Ground-state bootstrap of an anharmonic well in a magnetic field

A spinless particle of unit mass and charge moves in ℝ³, with ħ = 1, in a uniform field B = 1 along z. H = ½(p − A)² + V, with A = ½B(−y, x, 0) and
  V = 3(x² + y² + z²) + 0.5(x² + y² + z²)².
Bound the ground energy E₀ on both sides.

Bounds, including those on trial energies, are rounded outwards (lower ones down, upper ones up). Widths and growth factors come from the printed numbers, and keep two significant digits.

Expanded,
  H = 0.5p_x² + 0.5p_y² + 0.5p_z² − 0.5xp_y + 0.5yp_x + 0.5x⁴ + x²y² + x²z² + 0.5y⁴ + y²z² + 0.5z⁴ + 3.125x² + 3.125y² + 3z².
Means are averaged over the symmetries z → −z; (x, y) → (−x, −y); y → −y with complex conjugation; (x, y) → (y, −x). H also conserves xp_y − yp_x. The equations of motion are
  i[H, x] = p_x + 0.5y
  i[H, y] = p_y − 0.5x
  i[H, z] = p_z
  i[H, p_x] = 0.5p_y − 2x³ − 2xy² − 2xz² − 6.25x
  i[H, p_y] = −0.5p_x − 2x²y − 2y³ − 2yz² − 6.25y
  i[H, p_z] = −2x²z − 2y²z − 2z³ − 6z
and stationarity gives
  O = xp_x: ⟨p_x²⟩ + 0.5⟨xp_y⟩ + 0.5⟨yp_x⟩ − 2⟨x⁴⟩ − 2⟨x²y²⟩ − 2⟨x²z²⟩ − 6.25⟨x²⟩ = 0
  O = yp_y: ⟨p_y²⟩ − 0.5⟨xp_y⟩ − 0.5⟨yp_x⟩ − 2⟨x²y²⟩ − 2⟨y⁴⟩ − 2⟨y²z²⟩ − 6.25⟨y²⟩ = 0
  O = zp_z: ⟨p_z²⟩ − 2⟨x²z²⟩ − 2⟨y²z²⟩ − 2⟨z⁴⟩ − 6⟨z²⟩ = 0
No operator lowers the ground energy, so ⟨O†[H, O]⟩ ≥ 0:
  O = x − iy: −⟨xp_y⟩ + ⟨yp_x⟩ + 0.5⟨x²⟩ + 0.5⟨y²⟩ + 1 ≥ 0
  O = p_x + ip_y: −0.5⟨p_x²⟩ − 0.5⟨p_y²⟩ + 2⟨x³p_y⟩ − 2⟨x²yp_x⟩ + 2⟨xy²p_y⟩ + 2⟨xz²p_y⟩ − 2⟨y³p_x⟩ − 2⟨yz²p_x⟩ + 6.25⟨xp_y⟩ − 6.25⟨yp_x⟩ + 4⟨x²⟩ + 4⟨y²⟩ + 2⟨z²⟩ + 6.25 ≥ 0
  O = p_x − ip_y: 0.5⟨p_x²⟩ + 0.5⟨p_y²⟩ − 2⟨x³p_y⟩ + 2⟨x²yp_x⟩ − 2⟨xy²p_y⟩ − 2⟨xz²p_y⟩ + 2⟨y³p_x⟩ + 2⟨yz²p_x⟩ − 6.25⟨xp_y⟩ + 6.25⟨yp_x⟩ + 4⟨x²⟩ + 4⟨y²⟩ + 2⟨z²⟩ + 6.25 ≥ 0
  O = p_x − ix: −⟨p_x²⟩ + 0.5⟨xp_y⟩ − 0.5⟨yp_x⟩ − 2⟨x⁴⟩ − 2⟨x²y²⟩ − 2⟨x²z²⟩ − 3.25⟨x²⟩ + ⟨y²⟩ + ⟨z²⟩ + 3.625 ≥ 0
  O = p_z − iz: −⟨p_z²⟩ − 2⟨x²z²⟩ − 2⟨y²z²⟩ − 2⟨z⁴⟩ + ⟨x²⟩ + ⟨y²⟩ − 3⟨z²⟩ + 3.5 ≥ 0
Products of x and p are Weyl-ordered.

The lowest Landau level and V ≥ 0 give E₀ ≥ 0.5. With mixed moments, H equals 3.86 + Σ v†Gv, where the positive pivots of G's Gaussian elimination show that it is a sum of squares:
  v = (x² + y² + z², 1), G = [0.5, −0.279; −0.279, 0.17], pivots ≈ 0.50, 0.014
    v†Gv = 0.5x⁴ + x²y² + x²z² + 0.5y⁴ + y²z² + 0.5z⁴ − 0.558x² − 0.558y² − 0.558z² + 0.17
  v = (p_y, ip_x, iy, x), G = [0.5, −0.092, −1.35, −0.25; −0.092, 0.5, 0.25, 1.35; −1.35, 0.25, 3.683, 0.68; −0.25, 1.35, 0.68, 3.683], pivots ≈ 0.50, 0.48, 0.038, 0.038
    v†Gv = 0.5p_x² + 0.5p_y² − 0.5xp_y + 0.5yp_x + 3.683x² + 3.683y² − 2.7
  v = (ip_z, z), G = [0.5, 1.33; 1.33, 3.558], pivots ≈ 0.50, 0.020
    v†Gv = 0.5p_z² + 3.558z² − 1.33
So E₀ ≥ 3.86.

By themselves, squares O†O with O above weight 2 add nothing, since their leading terms can't cancel. They count in the rows that impose both ⟨O†O⟩ ≥ 0 and ⟨O†[H, O]⟩ ≥ 0. The weights are 1 for x, y and z and 2 for each momentum. The table has the least and greatest ⟨H⟩ that the constraints allow, for all O up to a weight, from exactly checked semidefinite duals. The width between them is relative to E₀ − min V ≈ 3.99.

constraints | free moments | lower | upper | width | seconds
squares only | 9 | 3.892 | none | — | 0.02
both, weight 2 | 9 | 3.892 | 4.11 | 0.055 | 0.07
both, weight 3 | 22 | 3.988267 | 3.9917 | 8.6×10⁻⁴ | 0.2
both, weight 4 | 44 | 3.98834895 | 3.98834943 | 1.2×10⁻⁷ | 0.8

A trial state with 24 oscillator states a mode gives E₀ ≤ 3.98834896. With constraints left out at weight 3, each bound's distance from the opposite end of the best interval, [3.98834895, 3.98834896], grows by the factor in brackets:

restriction | lower | upper
momenta appear in no product | 3.9873 (×13) | 4.11 (×36)
no O above weight 2 mixes variables | 3.9859 (×30) | 3.9959 (×2.3)
⟨O†[H, O]⟩ ≥ 0 only to weight 2, stationarity kept | 3.892 (×1200) | 4.11 (×36)
⟨O†O⟩ only to weight 2 | 3.892 (×1200) | 4.11 (×36)

With ⟨H⟩ at most the trial state's energy, the constraints bound other means, beside uncertified values.

mean of | certified at weight 3 | an optimum with squares only
L = xp_y − yp_x | [−0.00002, 0.00004] | 0 within 10⁻⁴
x² + y² | [0.35389, 0.35399] | 0.37
(x² + y²)² | [0.24548, 0.24600] | 0.16

The trial states (x + iy)ᵐ exp(−(x² + y²)/4v − z²/0.72) have energies
  m = 0: 0.25/v + 57737/45000 + 6.61v + 4v² ≤ 3.9914 at v = 0.18
  m = 1: 0.5/v + 35237/45000 + 13.22v + 12v² ≤ 6.319 at v = 0.17
At B = 0, weight 3 and a trial state put the ground energy in [3.943695, 3.943783], so the diamagnetic shift is in [0.0445659, 0.0446540]. In other fields, at weight 3:

B | E₀ | ⟨xp_y − yp_x⟩
0.5 | [3.9549, 3.9585] | [−0.0001, 0.0005]
1.5 | [4.0430, 4.0463] | [−0.0002, 0.0005]
2 | [4.1182, 4.1211] | [−0.0002, 0.0005]